Free energy of the spin-½ XY ferromagnet on the square-kagome lattice with two types of bond at T = 4

The infinite square-kagome lattice has sites A to F in each cell (x,y). With a bare letter meaning cell 0, the bonds of type 1 are the translates of A–C, A–D, A–F(0,−1), B–C(1,0), B–E, B–F(0,−1), C–D, C–E(−1,0), D–F and E–F; those of type 2 are the translates of A–B and D–E. Each site has Pauli matrices X, Y, Z, and H is the sum of −XᵢXⱼ − YᵢYⱼ over bonds of type 1 and −2 XᵢXⱼ − 2 YᵢYⱼ over bonds of type 2. Bound f = −T ln tr e^(−H/T) per site.

Bounds are rounded outwards (lower ones down, upper ones up). Gaps and their scale Δ come from the printed numbers, and Δ is rounded up.

Cover the lattice with copies of a tile of N sites. The product of their Gibbs states gives Nf ≤ −T ln tr e^(−H_tile/T) + ⟨cut bonds⟩ (Gibbs–Bogoliubov). For a lower bound, put bonds related by H's symmetries in one class, and divide each coupling in the tile by the share of its class that the tiles keep. H is then the mean of that tiling's symmetric images, and as f is concave in H, Nf is at least the scaled tile's free energy.

The tile 1 = A, 2 = B, 3 = C, 4 = D, 5 = E, 6 = F has the trace e^(3.17) + 2e^(2.89) + e^(2.33) + 2e^(1.80) + e^(1.71) + … ≈ 158.33, and the cut bonds average zero, so f ≤ −3.3764. Scaling 1–3, 3–4, 4–6, 5–6 by 2 makes the trace e^(4.45) + 2e^(3.98) + e^(2.90) + 2e^(2.48) + e^(2.41) + … ≈ 343.95, so f ≥ −3.8937.

These are the bounds from the tiles found to keep the most squared coupling, with times that leave out that search.
N | bonds kept | f ≥ | f ≤ | time
6 | 8 of 12 | −3.8937 | −3.3764 | 0.03 s
12 | 18 of 24 | −3.7814 | −3.4269 | 2 s

Now order the sites by y, then x, then letter. Give each a shield, a few earlier sites, and let h be its bonds to earlier sites. By strong subadditivity, f is at least the mean over sites of ⟨h⟩ − T[S(site and shield) − S(shield)]. Each term alone is at least −T ln λmax(R), where R is e^(−h/T) traced over the site.
A has the earlier neighbour F(0,−1), and R = 2.128. Its shield then grows by B(−1,0), E(−1,0), F(1,−1), F(−1,0).
B has the earlier neighbours A, F(0,−1), and R has eigenvalues 2.139, 2.693 (×2), 3.247. Its shield then grows by F(1,−1), B(−1,0), E(−1,0).
C has the earlier neighbours A, E(−1,0), B(−1,0), and R has eigenvalues 2.128 (×4), 2.399 (×2), 2.942 (×2). Its shield then grows by B, F(1,−1).
D has the earlier neighbours C, A, and R has eigenvalues 2.000, 2.261 (×2), 2.521. Its shield then grows by B, F(1,−1), F(−1,0).
E has the earlier neighbours D, B, and R has eigenvalues 2.139, 2.693 (×2), 3.247. Its shield then grows by F(1,−1), F(−1,0), F(2,−1).
F has the earlier neighbours E, D, and R has eigenvalues 2.000, 2.261 (×2), 2.521. Its shield then grows by F(−1,0), F(−2,0), F(1,−1).
So −(2/3) ln(2.128 × 3.247 × 2.942 × 2.521 × 3.247 × 2.521) gives f ≥ −4.03. The Markov entropy decomposition instead minimizes that mean over density matrices that agree wherever their images under H's symmetries overlap, with shields grown to k sites. Its gap to the best tiling's f ≤ −3.4269 is given relative to Δ = 0.820, the most that the best lower bound lets f lie below −T ln 2.
k | unknown averages | f ≥ | gap/Δ | time
1 | 25 | −3.6988 | 33% | 0.2 s
2 | 27 | −3.6691 | 30% | 0.2 s
3 | 81 | −3.6070 | 22% | 0.3 s
4 | 337 | −3.5936 | 20% | 1 s
5 | 1359 | −3.5920 | 20% | 7 s

These are some uncertified averages in the density matrices that attain those bounds, with a dash where none of them holds the sites.
average | k = 1 | k = 2 | k = 5
⟨XX⟩ on A, C | 0.374 | 0.345 | 0.276
⟨XX⟩ on A, D | 0.394 | 0.369 | 0.304
⟨XX⟩ on A, F(0,−1) | 0.313 | 0.315 | 0.312
⟨XX⟩ on A, B | 0.482 | 0.480 | 0.481
⟨XX⟩ on A, B(−1,0) | 0.517 | 0.237 | 0.078
⟨XX⟩ on F(0,−1), B(−1,0) | – | 0.508 | 0.027
⟨XX⟩ on A, E(−1,0) | 0.517 | 0.531 | 0.077
⟨XX⟩ on D, B | 0.540 | 0.516 | 0.223

For comparison, the high-temperature series −T ln 2 − 3T⁻¹ − 2T⁻² + (23/6)T⁻³ is no bound. It is set beside the bounds on f here.
T | k = 3 ≥ | tiles ≤ | series
16 | −11.286 | −11.251 | −11.285
8 | −5.950 | −5.872 | −5.944
4 | −3.607 | −3.426 | −3.588
2 | −2.913 | −2.540 | −2.907
1 | −2.862 | −2.302 | −1.860